Slowest relaxation of a stirred mixture of 4 species

N particles react by
2A ⇌ A + D, k = 3 forward, 2 back
2A ⇌ 2D, k = 9 forward, 4 back
A + B ⇌ 2C, k = 2 forward, 3 back
A + C ⇌ 2C, k = 1 forward, 1 back
2B ⇌ C + D, k = 2 forward, 3 back
B + C ⇌ B + D, k = 3 forward, 2 back
B + D ⇌ C + D, k = 2 forward, 3 back
at rates k·nn′/N, or k·n(n − 1)/N for like reactants. Bound the master equation's least nonzero decay rate Δ, over all compositions, as N → ∞.

All bounds are rounded outwards (lower ones down, upper ones up). The percentage width comes from the printed bounds.

Write dp/dt = −Hp/N. Detailed balance holds at A:B:C:D = 2:3:2:3, so H is similar to a sum of positive terms hᵢⱼ, one for each pair of particles. Two particles: H = [[24,−2,−8], [−6,2,0], [−18,0,8]] on AA,AD,DD; H = [[2,0,−6], [0,1,−2], [−2,−1,8]] on AB,AC,CC; H = [[4,0,0,−3], [0,3,−2,0], [0,−3,4,−3], [−4,0,−2,6]] on BB,BC,BD,CD. So a pair term has norm at most 30.748.

Upper bounds. The fractions obey a′ = −21a² − 2ab − ac + 2ad + 4c² + 8d², b′ = −2ab − 4b² − 2bd + 3c² + 9cd, c′ = 4ab + ac + 2b² − 3bc + 4bd − 7c² − 6cd, d′ = 21a² − 2ad + 2b² + 3bc − 2bd − 3cd − 8d². Near an equilibrium, linear observables are eigenfunctions up to an error of order 1/√N, so each nonzero eigenvalue x of the linearized dynamics is at least Δ. Among the species present, its matrix is minus the Jacobian. For absent species it is instead minus the rate matrix of one such particle in that background, which counts as lost when a reaction leaves two of them. For example, by composition A:B:C:D,
2:0:0:3 has [[78,0,0,−52], [0,16,−9,0], [0,−6,20,0], [−78,0,0,52]]/5, x(x − 26)(25x² − 180x + 266) = 0, so Δ ≤ (18 − √58)/5 ≤ 2.077.
2:3:2:3 has [[86,4,−14,−52], [6,34,−39,−12], [−14,−26,53,0], [−78,−12,0,64]]/10, x(50x³ − 1185x² + 7461x − 10700) = 0, so Δ ≤ 2.036.

Lower bounds. H² sums products of pair terms that coincide (≥ 0), share one particle (T) or are disjoint (R ≥ 0). If T + tR ≥ κH for n particles and some fixed t, averaging over the n-subsets of N particles gives T + tR(n − 3)/(N − 3) ≥ κH(N − 2)/(n − 2). For large N the left side is at most H², so Δ ≥ κ/(n − 2). For n = 3, κ is the least generalized eigenvalue away from the zero mode. On the classes of connected states on which H acts:
AAA,AAD,ADD,DDD: H = [[72,−4,−8,0], [−18,28,−4,−24], [−54,−6,12,0], [0,−18,0,24]], T = [[3492,−248,−400,96], [−1116,548,40,−480], [−2700,60,360,0], [324,−360,0,384]], κ³ − 73κ² + 1286κ − 5480 = 0, κ = 6.353
the 16 states connected to AAB: κ = −7.911
That proves nothing.
For n = 4, t = 1, κ is the least generalized eigenvalue away from the zero mode. On the classes of connected states on which H acts:
AAAA,AAAD,AADD,ADDD,DDDD: H = [[144,−6,−8,0,0], [−36,78,−8,−24,0], [−108,−18,40,−6,−48], [0,−54,−6,30,0], [0,0,−18,0,48]], T + R = [[17424,−1032,−1168,192,384], [−6192,5496,−352,−1776,384], [−15768,−792,2504,24,−2688], [2592,−3996,24,1560,0], [1944,324,−1008,0,1920]], κ = 16.03
the 30 states connected to AAAB: κ = −4.227
That proves nothing.

Lower bounds on Δ as n grows. Knabe's version uses only the n-particle gap ε and the pair term's norm, and the other columns are κ/(n − 2):
n | largest matrix | gap ε of H ≥ | Knabe (ε − 30.748)/(n − 2) | t = 0 | t = 1 | t = 100 | seconds
3 | 16 | 2.769 | none | fails (≈ −7.9) | fails (≈ −7.9) | fails (≈ −7.9) | 0.02
4 | 30 | 6.366 | none | fails (≈ −3.6) | fails (≈ −2.1) | 0.341 | 0.03
5 | 50 | 7.435 | none | fails (≈ −1.8) | fails (≈ −0.26) | 0.830 | 0.03
7 | 112 | 9.217 | none | fails (≈ −0.24) | 0.387 | 1.35 | 0.06
10 | 275 | 12.77 | none | 0.159 | 0.696 | 1.77 | 0.3

So 1.77 ≤ Δ ≤ 2.036, a width of 13% of the upper bound. A worst state (uncertified) at n = 10, t = 100 has mean composition 29:18:11:42%, against 20:30:20:30% for the best equilibrium above.